Moment hierarchy for the spin-1/2 Heisenberg model on a six-coordinated trigonal net, J = (1, 0.5)

Spins 1/2 sit on an infinite six-coordinated trigonal net. Its 3D cell has six sites (A1 to A6), and A2(0,1,1) is A2 shifted by (0,1,1) cells. Each cell's 18 bonds form two symmetry classes:
class 1, J₁ = 1: A1–A2, A1–A2(0,1,1), A1–A3(−1,−1,1), A1–A3(0,−1,2), A2–A3, A2–A3(1,−1,0), A4–A5, A4–A5(−1,0,−1), A4–A6(0,0,−1), A4–A6(−1,1,−1), A5–A6(−1,−1,0), A5–A6(−1,0,1) (making separate nets)
class 2, J₂ = 0.5: A1–A5, A1–A5(0,0,1), A2–A6, A2–A6(0,−1,0), A3–A4, A3–A4(1,0,0) (making chains)
H = Σ J Sᵢ·Sⱼ counts each bond once, with ħ = 1. Bound the ground-state energy per site, e.

Bounds and proved ranges are rounded outwards (lower ends down, upper ends up), and a tiny safety margin can shift even round values. Gaps and percentages come from the printed numbers.

Let c₁, c₂ be the means of ⟨S·S⟩ over each class. Then e = 2c₁ + 0.5 c₂. Squares give a first bound. Their four-spin terms cancel by S×S = iS, and an unbonded pair is given its extreme S·S.
Let S be A1's spin, and L₁ the sum over A2, A2(0,1,1), A3(−1,−1,1), A3(0,−1,2) and L₂ the sum over A5, A5(0,0,1). For U = −3.37 S − 0.5 L₁ − 0.23 L₂ + iS×(L₁ + 0.46 L₂) and V = 1.69 + S·(L₁ + 0.46 L₂),
  0 ≤ U†·U + V² = 11.373775 + 11.49 S·L₁ + 5.7822 S·L₂ + L₁² + 0.92 L₁·L₂ + 0.2116 L₂².
On average S·L₁ = 4c₁, S·L₂ = 2c₂, L₁² ≤ 6, L₁·L₂ ≤ 2 and L₂² ≤ 2, so 45.96 c₁ + 11.5644 c₂ ≥ −19.636975.
Multiplying by 0.04352 gives e ≥ −0.85461 + R, with the remainder R = −0.00018 c₁ − 0.00329 c₂ (rounded away from zero). Since c₁ ≤ 1/4 and c₂ ≤ 1/4, R ≥ −0.00087. So e ≥ −0.8555.

Any state bounds e from above. These repeat a unit along the given cell vectors, perhaps with commuting or disjoint gates on top, so that interval arithmetic can evaluate them on the infinite lattice.
optimized unit | repeated by | e ≤
twelve unentangled spins | (1,1,0) (1,0,−1) (0,1,−1) | −0.5 + 10⁻⁶
twelve spins with 36 commuting gates exp(−iθSᶻSᶻ), one a bond, in local axes | (1,1,0) (1,0,−1) (0,1,−1) | −0.6274
two 12-site clusters | (2,−1,−1) (1,1,0) (0,1,−1) | −0.5833
two 12-site clusters joined by six 4-site gates | (2,−1,−1) (1,1,0) (0,1,−1) | −0.6360

The matrix ⟨P†Q⟩ over any list of operators is positive semidefinite in every state. A ground state averaged over symmetries keeps its energy, so entries can be equated under translations and 12 point operations, and many vanish or coincide by spin symmetries and time reversal. Optimizing over the remaining entries, or moments, is a semidefinite program, whose dual certificate is verified in interval arithmetic. The list is centred on A1, with 1 included, and reach is the sum of an operator's sites' distances from the centre, in bonds. For example, with A1, A2, A5 as sites 0 to 2, the matrix's real part, summed over components, includes
P \ Q | S₀ | S₁ | S₂ | iS₀×S₁ | iS₀×S₂
S₀ | 3/4 | c₁ | c₂ | −c₁ | −c₂
S₁ | c₁ | 3/4 | ⟨S₁·S₂⟩ | c₁ | 0
S₂ | c₂ | ⟨S₁·S₂⟩ | 3/4 | 0 | c₂
iS₀×S₁ | −c₁ | c₁ | 0 | 3/8 − (1/2)c₁ | (1/2)⟨S₁·S₂⟩
iS₀×S₂ | −c₂ | 0 | c₂ | (1/2)⟨S₁·S₂⟩ | 3/8 − (1/2)c₂

rung | operators added (how many) | moments | e ≥ | relative gap to −0.6360 | uncertified c₁, c₂ | seconds
1 | Sᵢ to reach 1 (7) | 11 | −1.8751 | 195% | −0.75, −0.75 | <0.1
2 | Sᵢ to reach 2 (37) | 123 | −1.5469 | 143% | −0.73, −0.19 | <0.1
3 | Sᵢ·Sⱼ on bonds to reach 3 (36) | 333 | −1.0466 | 65% | −0.48, −0.16 | 0.1
4 | Sᵢ×Sⱼ on bonds to reach 1 (6) | 333 | −0.7804 | 23% | −0.36, −0.12 | 0.1
5 | rank-2 SᵢSⱼ on bonds to reach 1 (6) | 333 | −0.7804 | 23% | −0.36, −0.12 | 0.1
6 | products of spins two steps apart to reach 2 (135) | 1395 | −0.7464 | 17% | −0.34, −0.12 | 1
7 | three-spin products to reach 2 (60) | 1395 | −0.7464 | 17% | −0.34, −0.12 | 2
8 | Sᵢ·Sⱼ on bonds to reach 4 (46); Sᵢ×Sⱼ on bonds to reach 4 (46); rank-2 SᵢSⱼ on bonds to reach 4 (46); three-spin products to reach 3 (180) | 3297 | −0.7213 | 13% | −0.33, −0.12 | 16
Rank 2 is the symmetric traceless part of the tensor product, and pairs two steps apart get all three products. Three-spin products live on connected triples, as Sᵢ(Sⱼ·Sₖ) and Sᵢ·(Sⱼ×Sₖ). The levels of a four-arm star require 4c₁ ≥ −1.5, but rungs 1, 2 and 3 have −3.00, −2.92 and −1.92. Rung 4 has −1.44.

Starting from rung 7's −0.7464, each group of operators is either dropped or extended by one shell, and the extensions' gains were used to choose rung 8:
operators | e ≥ if dropped | next reach (how many) | moments | e ≥ if extended
Sᵢ | −0.7464 | not run | – | –
Sᵢ·Sⱼ on bonds | −0.7464 | 4 (46) | 1611 | −0.7464
Sᵢ×Sⱼ on bonds | −0.7464 | 3 (36) | 2649 | −0.7281
rank-2 SᵢSⱼ on bonds | −0.7464 | 3 (36) | 2649 | −0.7464
products of spins two steps apart | −0.7784 | 3 (195) | 2562 | −0.7463
three-spin products | −0.7464 | 3 (180) | 2649 | −0.7278
Dropping products of spins two steps apart costs most, 0.032 or 29% of that rung's gap. Of the extensions that were run, that of three-spin products gains most, 0.0186 or 17% of that rung's gap. Adding Sᵢ·Sⱼ on bonds gained 0.5003 at first, but none of that is lost by dropping them now.

Rung 8 raises the −0.8555 worked out above to −0.7213, with a separate certificate that isn't printed. So −0.7213 ≤ e ≤ −0.6360, which is 0.1360 to 0.2213 below the unentangled state's −0.5. Minimizing and maximizing a mean under rung 7 and e ≤ −0.6360 bounds it too.
symmetry-averaged mean | rung 8, uncertified | best trial state | proved range
c₁ | −0.332 | −0.318 | −0.359 to −0.227
c₂ | −0.117 | 0.000 | −0.361 to 0.104
S·S on A1–A4(0,0,1) (2 steps) | 0.050 | not run | −0.201 to 0.193
S·S on A1–A6 (2 steps) | 0.036 | not run | −0.228 to 0.231
S·S on A1–A2(0,0,1) (3 steps) | −0.122 | not run | ≥ −0.562
S·S on A1–A3(0,0,1) (3 steps) | 0.033 | not run | ≥ −0.655

At other values of J₂, rung 7 and a state with commuting gates, its repeating unit and angles chosen afresh for each row, give these bounds, beside the rung's uncertified means:
J₂ | e ≥ | e ≤ | relative gap | c₁ | c₂ | S·S on A1–A4(0,0,1)
−0.1 | −0.7178 | −0.6396 | 12% | −0.36 | 0.02 | −0.01
0.1 | −0.7179 | −0.6397 | 12% | −0.36 | −0.03 | 0.01
0.3 | −0.7273 | −0.6416 | 13% | −0.35 | −0.07 | 0.03
0.7 | −0.7760 | −0.6520 | 19% | −0.33 | −0.17 | 0.07
0.9 | −0.8164 | −0.6612 | 23% | −0.30 | −0.23 | 0.08
1.3 | −0.9283 | −0.7403 | 25% | −0.25 | −0.33 | 0.10